Density-matrix bounds for the fulminate ion (CNO⁻) as the orbital space grows

The model geometry is linear, with these bond lengths in Å: C–N 1.19; N–O 1.24. H(M) is the Coulomb Hamiltonian of 10 electrons in the 5 highest filled orbitals of restricted Hartree–Fock/cc-pVTZ and the first M − 5 of their MP2 natural virtual orbitals, with 6 inner orbitals (6 a₁) kept full. This finite model is defined by its integrals in double precision, and its lower bounds say nothing about the continuum.

Orbitals (C2v labels; main atomic weights; outer means beyond the valence shells):
1 (b₁), 2 (b₂): π(C–N, N–O); N 2p 46%, O 2p 43%
3 (a₁): σ on C; C 2s 48%, C 2p 45%
4 (b₁), 5 (b₂): mixed π; O 2p 49%, C 2p 33%
6 (b₁), 7 (b₂): π*(C–N); C 2p 54%, N 2p 36%
8 (a₁): partly outer σ
9 (b₁), 10 (b₂): outer O pπ
11 (a₁): partly outer σ

E(M) is its lowest singlet eigenvalue, in millihartree (mEh) from the Hartree–Fock determinant Φ, at −167.1434 hartree. How tight are the lower bounds at M = 7, 8, 10 and 11, and does a bound for one space hold in the next?

Energy bounds are rounded outwards (lower ones down, upper ones up), and the tabulated MP2, CCSD and CCSD(T) energies towards E. The gaps and percentages that follow come from the printed numbers.

⟨H⟩ is linear in the one- and two-electron density matrices (the moments), so its minimum under conditions that every state obeys is a lower bound, here certified in interval arithmetic. The minimizing moments are called the optimum. With annihilators a, occupations n = a†a and their total N, ⟨B†B⟩ ≥ 0 for any linear combination B of monomials aa (D), a†a† (Q) or a†a (G). For aaa (T1) or a†aa (T2), the three-electron terms cancel in ⟨B†B + BB†⟩ ≥ 0. The moments are spin-invariant, and obey the sum rules ⟨X(N − 10)⟩ = ⟨XS_z⟩ = 0 for X = 1 or a†a.

The MP2 occupations of orbitals 6 to 11 are 0.058, 0.058, 0.015, 0.011, 0.011, 0.0068. Full CI gives the trial states Ψ, which are numerically exact.
M | determinants | totally symmetric singlet functions | distinct moments | E ≤
7 | C(7,5)² = 441 | 69 | 239 | −78.963
8 | C(8,5)² = 3,136 | 326 | 337 | −96.765
10 | C(10,5)² = 63,504 | 5,068 | 806 | −141.439
11 | C(11,5)² = 213,444 | 15,512 | 1,081 | −148.62

Lower bounds, each with its gap over the correlation energy −E(M) and its seconds (– was not run):
M | DQ | DQG | DQG+T1 | DQG+T1+T2
7 | −255.3 (223%, 0.1) | −81.92 (3.7%, 0.2) | −81.50 (3.2%, 0.4) | −79.450 (0.62%, 1.8)
8 | −465 (381%, 0.2) | −102.66 (6.1%, 0.3) | −100.12 (3.5%, 0.8) | −97.343 (0.60%, 3.5)
10 | −1000 (607%, 0.6) | −155.26 (9.8%, 1) | −148.00 (4.6%, 2.6) | −142.481 (0.74%, 21)
11 | −1573 (958%, 1.0) | −166.87 (12%, 1.8) | −157.77 (6.2%, 4.8) | –

At M = 7 (moments are uncertified), the DQG optimum violates T2, for example on orbitals 1, 2 [π(C–N, N–O)], 4, 5 [mixed π] and 6, 7 [π*(C–N)]. Take B₁ = a†₅↓a₇↑a₄↑, B₂ = a†₂↓a₇↑a₁↑ and B₃ = a†₇↓a₇↑a₆↑ (braces are anticommutators).
rounded mean of | Ψ | DQG
{B₁†, B₁} = n₄↑(1−n₅↓)n₇↑ + (1−n₄↑)n₅↓(1−n₇↑) = n₅↓ − n₄↑n₅↓ + n₄↑n₇↑ − n₅↓n₇↑ | 0.0222 | 0.0251
{B₂†, B₂} = n₁↑(1−n₂↓)n₇↑ + (1−n₁↑)n₂↓(1−n₇↑) | 0.0088 | 0.0102
{B₃†, B₃} = n₆↑n₇↑(1−n₇↓) + (1−n₆↑)(1−n₇↑)n₇↓ | 0.0093 | 0.0079
{B₁†, B₂} = [n₇↑ + (1−n₇↑)]a†₂↓a†₄↑a₅↓a₁↑ = a†₂↓a†₄↑a₅↓a₁↑ | −0.0007 | −0.0008
{B₁†, B₃} = [n₇↑ + (1−n₇↑)]a†₄↑a†₇↓a₆↑a₅↓ = a†₄↑a†₇↓a₆↑a₅↓ | −0.0119 | −0.0131
{B₂†, B₃} = [n₇↑ + (1−n₇↑)]a†₁↑a†₇↓a₆↑a₂↓ = a†₁↑a†₇↓a₆↑a₂↓ | −0.0043 | −0.0046
For B = B₁ + B₂ + 2B₃, the last column gives ⟨B†B + BB†⟩ = 0.0251 + 0.0102 + 4×0.0079 − 2×0.0008 − 4×0.0131 − 4×0.0046 = −0.0055, against 0.0020 in Ψ. Alone, this 3×3 block gives E ≥ −81.85, closing 2.4% of the gap.

At M = 8, the DQG optimum violates T1, for example on orbitals 3 [σ on C], 6, 7 [π*(C–N)] and 8 [partly outer σ]. Take B₁ = a₈↑a₇↓a₇↑, B₂ = a₈↑a₆↓a₆↑ and B₃ = a₈↑a₃↓a₃↑.
rounded mean of | Ψ | DQG
{B₁†, B₁} = n₇↑n₇↓n₈↑ + (1−n₇↑)(1−n₇↓)(1−n₈↑) = 1 − n₇↑ − n₇↓ − n₈↑ + n₇↑n₇↓ + n₇↑n₈↑ + n₇↓n₈↑ | 0.9508 | 0.9523
{B₂†, B₂} = n₆↑n₆↓n₈↑ + (1−n₆↑)(1−n₆↓)(1−n₈↑) | 0.9508 | 0.9523
{B₃†, B₃} = n₃↑n₃↓n₈↑ + (1−n₃↑)(1−n₃↓)(1−n₈↑) | 0.0039 | 0.0016
{B₁†, B₂} = [n₈↑ + (1−n₈↑)]a†₇↑a†₇↓a₆↓a₆↑ = a†₇↑a†₇↓a₆↓a₆↑ | 0.0048 | 0.0018
{B₁†, B₃} = [n₈↑ + (1−n₈↑)]a†₇↑a†₇↓a₃↓a₃↑ = a†₇↑a†₇↓a₃↓a₃↑ | −0.0417 | −0.0521
{B₂†, B₃} = [n₈↑ + (1−n₈↑)]a†₆↑a†₆↓a₃↓a₃↑ = a†₆↑a†₆↓a₃↓a₃↑ | −0.0417 | −0.0521
For B = B₁ + B₂ + 12B₃, the last column gives ⟨B†B + BB†⟩ = 0.9523 + 0.9523 + 144×0.0016 + 2×0.0018 − 24×0.0521 − 24×0.0521 = −0.3622, against 0.4712 in Ψ. Alone, this 3×3 block gives E ≥ −101.38, closing 22% of the gap.

At M = 8, the DQG optimum violates T2, for example on orbitals 3 [σ on C], 6 [π*(C–N)] and 8 [partly outer σ]. Take B₁ = a†₃↓a₈↑a₆↓ and B₂ = a†₆↑a₈↑a₃↑.
rounded mean of | Ψ | DQG
{B₁†, B₁} = (1−n₃↓)n₆↓n₈↑ + n₃↓(1−n₆↓)(1−n₈↑) = n₃↓ − n₃↓n₆↓ − n₃↓n₈↑ + n₆↓n₈↑ | 0.9593 | 0.9630
{B₂†, B₂} = n₃↑(1−n₆↑)n₈↑ + (1−n₃↑)n₆↑(1−n₈↑) | 0.0021 | 0.0004
{B₁†, B₂} = [n₈↑ + (1−n₈↑)]a†₆↑a†₆↓a₃↓a₃↑ = a†₆↑a†₆↓a₃↓a₃↑ | −0.0417 | −0.0521
In the last column the cross term's size exceeds the Cauchy–Schwarz limit √(0.9630×0.0004) = 0.0196. For B = B₁ + 12B₂, ⟨B†B + BB†⟩ = 0.9630 + 144×0.0004 − 24×0.0521 = −0.2298, against 0.2609 in Ψ. Alone, this 2×2 block gives E ≥ −102.52, closing 2.4% of the gap.

At M = 10, the DQG optimum violates T2, for example on orbitals 3 [σ on C], 4 [mixed π], 6 [π*(C–N)] and 8 [partly outer σ]. Take B₁ = a†₃↓a₈↑a₄↓ and B₂ = a†₃↓a₆↓a₃↑.
rounded mean of | Ψ | DQG
{B₁†, B₁} = (1−n₃↓)n₄↓n₈↑ + n₃↓(1−n₄↓)(1−n₈↑) = n₃↓ − n₃↓n₄↓ − n₃↓n₈↑ + n₄↓n₈↑ | 0.0274 | 0.0315
{B₂†, B₂} = n₃↑(1−n₃↓)n₆↓ + (1−n₃↑)n₃↓(1−n₆↓) | 0.0032 | 0.0014
{B₁†, B₂} = [(1−n₃↓) + n₃↓]a†₄↓a†₈↑a₆↓a₃↑ = a†₄↓a†₈↑a₆↓a₃↑ | 0.0075 | 0.0100
In the last column the cross term's size exceeds the Cauchy–Schwarz limit √(0.0315×0.0014) = 0.0066. For B = B₁ − 3B₂, ⟨B†B + BB†⟩ = 0.0315 + 9×0.0014 − 6×0.0100 = −0.0159, against 0.0112 in Ψ. Alone, this 2×2 block gives E ≥ −155.16, closing 0.7% of the gap.

The best bounds enclose the fall in E at each step. The last two columns name the first trial state that lies below the smaller space's lower bound.
step | at least | at most | undercuts DQG | undercuts DQ
7 → 8 | −79.450 − (−96.765) = 17.315 | −78.963 − (−97.343) = 18.38 | M = 8 | none here
8 → 10 | −97.343 − (−141.439) = 44.096 | −96.765 − (−142.481) = 45.716 | M = 10 | none here
10 → 11 | −142.481 − (−148.62) = 6.139 | −141.439 − (−157.77) = 16.331 | none here | none here
So a bound does not carry over: the best one for M = 7, 8 or 10 is provably false in the next space.

Floating-point approximations, and the side of E(M) on which the bounds put them:
M | MP2 | CCSD | CCSD(T)
7 | −67.6 above | −76.4 above | −78.43 above
8 | −88.6 above | −93.7 above | −95.99 above
10 | −128.3 above | −138.3 above | −140.26 above
11 | −134.1 above | −145.3 above | −147.41 above
With all 79 virtual orbitals, MP2 gives −287.1.